A one-dimensional cluster A₃B₂ with contact forces

The real line holds three bosons A of mass 9 and two bosons B of mass 4. H = Σpᵢ²/2mᵢ + Σgᵢⱼδ(xᵢ − xⱼ) over ten pairs (ħ = 1), where g(AA) = −3, g(AB) = −2 and g(BB) = −2. Is A₃B₂ stable, and where is the bottom E of its spectrum?

Decimal bounds, including those on the margin of stability, are rounded outwards (lower ones down, upper ones up). Percentages come from the printed bounds.

A pair of reduced mass μ has the cusp exp(−κ|x|), with κ = −μg: κ(AA) = 3 × 9/2 = 27/2, κ(AB) = 2 × 36/13 = 72/13 and κ(BB) = 2 × 2 = 4. So A₂ is bound at −½ × 27/2 × 3 = −81/4, AB is bound at −½ × 72/13 × 2 = −72/13 and B₂ is bound at −½ × 4 × 2 = −4.

Hall–Post: the internal kinetic energy is the sum of the pairs' relative ones with weights (mᵢ + mⱼ)/35, and each weight divides that pair's energy. That gives E ≥ −3 × (81/4)/(18/35) − 6 × (72/13)/(13/35) − 4/(8/35) = −304325/1352 ≥ −225.0925.

Barta: E is at least the least Hψ/ψ of any positive ψ. The product ψ of the ten cusps cancels every δ, and decays in each gap at the rate a = Σκ of the pairs spanning it. With vᵢ = −∂ᵢ ln ψ/mᵢ, the six orderings up to reflection have
ordering | a | v | Hψ/ψ = −Σ½mv² | probability
AAABB | 495/13, 639/13, 432/13, 268/13 | −55/13, −16/13, 23/13, 41/13, 67/13 | −27225/338 − 1152/169 − 4761/338 − 3362/169 − 8978/169 = −29485/169 | 0.2735
AABAB | 495/13, 639/13, 619/13, 268/13 | −55/13, −16/13, 5/13, 3, 67/13 | −27225/338 − 1152/169 − 50/169 − 81/2 − 8978/169 = −30637/169 | 0.1909
AABBA | 495/13, 639/13, 619/13, 495/13 | −55/13, −16/13, 5/13, 31/13, 55/13 | −27225/338 − 1152/169 − 50/169 − 1922/169 − 27225/338 = −30349/169 | 0.1033
ABAAB | 495/13, 619/13, 619/13, 268/13 | −55/13, −31/13, 0, 3, 67/13 | −27225/338 − 1922/169 − 81/2 − 8978/169 = −31357/169 | 0.1970
ABABA | 495/13, 619/13, 619/13, 495/13 | −55/13, −31/13, 0, 31/13, 55/13 | −27225/338 − 1922/169 − 1922/169 − 27225/338 = −31069/169 | 0.0533
BAAAB | 268/13, 619/13, 619/13, 268/13 | −67/13, −3, 0, 3, 67/13 | −8978/169 − 81/2 − 81/2 − 8978/169 = −31645/169 | 0.1820
The least value, in BAAAB, proves E ≥ −31645/169 ≥ −187.2486. The probabilities go as 1/Πa, halved for ABABA and BAAAB with no separate mirror image, and averaging with their unrounded values gives E ≤ −181.3047.

The v need not be a gradient. Squaring ∂ᵢ + mᵢvᵢ proves E ≥ −max Σ½mv² whenever the separation speeds of two neighbours, before and after their exchange, add up to at least −2g: 6 for AA, 4 for AB and 4 for BB. The optimum rounds to this, with v reversed and negated in mirror images.
ordering | v | Σ½mv²
AAABB | −4.28, −1.28, 1.72, 3.31, 5.31 | 181.4228
AABAB | −4.25, −1.25, 0.55, 2.96, 5.14 | 181.1839
AABBA | −4.26, −1.26, 0.42, 2.42, 4.24 | 181.7732
ABAAB | −4.22, −2.23, −0.03, 2.97, 5.08 | 181.3945
ABABA | −4.21, −2.32, 0, 2.32, 4.21 | 181.0465
BAAAB | −5.01, −3, 0, 3, 5.01 | 181.4004
In AAABB, for instance, AA has 2 × 3 = 6, AB has 1.59 + 2.41 = 4 with AABAB and BB has 2 × 2 = 4. Hence E ≥ −181.7732.

For an upper bound, let the rate in a gap depend freely on the two groups that it separates: a = 38.2 for A–A₂B₂, 20.5 for B–A₃B, 49.4 for A₂–AB₂, 47.4 for AB–A₂B and 33.8 for B₂–A₃.
ordering | probability | v | Σ½mv² | contacts Σga
AAABB | 0.2680 | −191/45, −56/45, 26/15, 3.325, 5.125 | 176.2 | −114.6 − 148.2 − 67.6 − 41 = −371.4
AABAB | 0.1911 | −191/45, −56/45, 0.5, 269/90, 5.125 | 181.3 | −114.6 − 98.8 − 94.8 − 41 = −349.2
AABBA | 0.1026 | −191/45, −56/45, 0.5, 2.3, 191/45 | 180.2 | −114.6 − 98.8 − 94.8 − 76.4 = −384.6
ABAAB | 0.1992 | −191/45, −2.3, 0, 269/90, 5.125 | 184.4 | −76.4 − 94.8 − 142.2 − 41 = −354.4
ABABA | 0.0535 | −191/45, −2.3, 0, 2.3, 191/45 | 183.3 | −76.4 − 94.8 − 94.8 − 76.4 = −342.4
BAAAB | 0.1856 | −5.125, −269/90, 0, 269/90, 5.125 | 185.5 | −41 − 142.2 − 142.2 − 41 = −366.4
The unrounded entries give E ≤ −181.3400, and sums of 3, 8 and 24 such functions, with identical particles told apart and then symmetrized, give −181.3476, −181.3571 and −181.3600 (2.7 s).

Against E ≤ −181.3600, relative gaps are 24% for Hall–Post, 3.2% for Barta and 0.013% for the unrounded v, whose bound is −181.3829 (20 ms). Uncertified, the optimum's multipliers (and the trial state) give probability 0.261 (0.265) to AAABB, 0.201 (0.200) to ABAAB and 0.191 (0.190) to AABAB, the trial state's three likeliest orderings, while ⟨δ⟩ is 20.57 (20.57) for AA, 13.06 (13.07) for AB and 10.47 (10.41) for BB.

The same bound on the fragments gives thresholds of at least −121.4915 for B + A₃B, −85 for B₂ + A₃, at least −72.5176 for A + A₂B₂, at least −44.8244 for AB + A₂B and at least −40.3574 for A₂ + AB₂. So A₃B₂ is stable, by at least 59.8685, or about 33% of |E|.